Rydberg blockade on a king's graph with vacancies (19 atoms), at detuning Δ = 1.5

19 atoms sit on a square grid of spacing 1 (dots are empty):
  1  2  .  3  .
  4  .  5  .  .
  6  7  8  9 10
 11 12 13  . 14
 15 16 17 18 19
A radius of 1.6 blockades 40 pairs. No such pair may be doubly excited. In units of half the Rabi frequency, H = −Σ σˣᵢ − Δk on the allowed configurations, where k counts excited atoms and Δ = 1.5. Bound the lowest energy E₀.

Bounds, including those on Hψ/ψ, ⟨k⟩ and the cliques' levels, are rounded outwards (lower ones down, upper ones up). Widths come from the printed bounds.

Keeping the blockade only inside the cliques {1,2,4}, {3}, {5,8,9}, {6,7,11}, {10}, {12,13,16,17}, {14,18,19}, {15} enlarges the space, which can only lower the energy. Each clique is then a superatom whose drive grows as √size, with lowest level −(1.5 + √(2.25 + 4×4))/2 > −2.887, −(1.5 + √(2.25 + 4×3))/2 > −2.638 and −(1.5 + √(2.25 + 4×1))/2 = −2, so E₀ ≥ −2.887 − 4×2.638 − 3×2 = −19.439.

Off-diagonal elements are ≤ 0, so E₀ ≥ min Hψ/ψ for any ψ > 0 (Barta). The N(k) configurations with k excitations leave at most F(k) atoms free to be excited. Take ψ = 1.02ᵏ. Then Hψ/ψ (last column) is lowest for an excited set that leaves the most free:
k | N | such a set | its free atoms | F | −k/1.02 − 1.5k − 1.02F ≥
0 | 1 | {} | {1…19} | 19 | −19.38
1 | 19 | {3} | {1,2,4,6…19} | 17 | −19.83
2 | 131 | {1,3} | {6…19} | 14 | −19.25
3 | 424 | {3,10,19} | {1,2,4,6,7,8,11,12,13,15,16,17} | 12 | −19.69
4 | 689 | {1,3,10,19} | {6,7,8,11,12,13,15,16,17} | 9 | −19.11
5 | 561 | {3,8,10,17,19} | {1,2,4,6,11,15} | 6 | −18.53
6 | 219 | {3,8,10,15,17,19} | {1,2,4,6} | 4 | −18.97
7 | 37 | {3,6,8,10,15,17,19} | {1,2} | 2 | −19.41
8 | 2 | {1,3,6,8,10,15,17,19} | {} | 0 | −19.85
So this ψ gives E₀ ≥ −19.85. From above, ψ = 1.6ᵏ weights the rows by N×2.56ᵏ ≈ 1, 48.6, 859, 7114, 29,592, 61,683, 61,643, 26,661, 3689. The unrounded weights give ⟨k⟩ ≥ 5.415, so E₀ ≤ −(1.5 + 2/1.6)⟨k⟩ ≤ −14.89.

Now let ψ be any function of k. Barta gives E₀ ≥ −19.04 if every ratio r(k) = ψ(k+1)/ψ(k) has F(k)r(k) ≤ 19.04 − 1.5k − k/r(k−1). Rounding each down:
  r(0) = 19.04/19 → 1.002
  r(1) = (19.04 − 1.5 − 1/1.002)/17 → 0.973
  r(2) = (19.04 − 3 − 2/0.973)/14 → 0.998
  r(3) = (19.04 − 4.5 − 3/0.998)/12 → 0.961
  r(4) = (19.04 − 6 − 4/0.961)/9 → 0.986
  r(5) = (19.04 − 7.5 − 5/0.986)/6 → 1.078
  r(6) = (19.04 − 9 − 6/1.078)/4 → 1.118
  r(7) = (19.04 − 10.5 − 7/1.118)/2 → 1.139
and finally 19.04 − 12 − 8/1.139 ≈ 0.016 ≥ 0. This is a tridiagonal eigenproblem with squared off-diagonals (k+1)F(k) = 19, 34, 42, 48, 45, 36, 28, 16. Rayleigh's upper bound replaces F(k) by its mean (k+1)N(k+1)/N(k), giving 19, 2²×131/19 ≈ 27.6, 3²×424/131 ≈ 29.1, 4²×689/424 ≈ 26.0, 5²×561/689 ≈ 20.4, 6²×219/561 ≈ 14.1, 7²×37/219 ≈ 8.28, 8²×2/37 ≈ 3.46.

Barta's and Rayleigh's bounds, each optimized separately, with parameters counted after symmetry and widths relative to the 4.5264 that driving provably gains below −12:
  ψ(k), from the two tridiagonal eigenvalues (8 parameters): [−19.0372, −15.0374], 88%
  a factor per excited atom (19 parameters, 0.2 s): [−17.6312, −16.5146], 25%
  × a function of k (26 parameters, 0.2 s): [−17.1039, −16.5175], 13%
  × a factor per free atom (40 parameters, 1 s): [−16.6253, −16.5257], 2.2%
  × pair factors at distance 2 in the blockade graph (88 parameters, 8 s): [−16.5652, −16.5259], 0.87%
  eigenvector (all 2083 configurations): [−16.5265, −16.5264]

Eigenvectors also give E₀ ≥ −15.0666 at Δ = 1.25 and −18.0811 at 1.75. By concavity in Δ, the ground state's ⟨k⟩ lies between 4(16.5264 − 15.0666) = 5.8392 and 4(18.0811 − 16.5264) = 6.2188.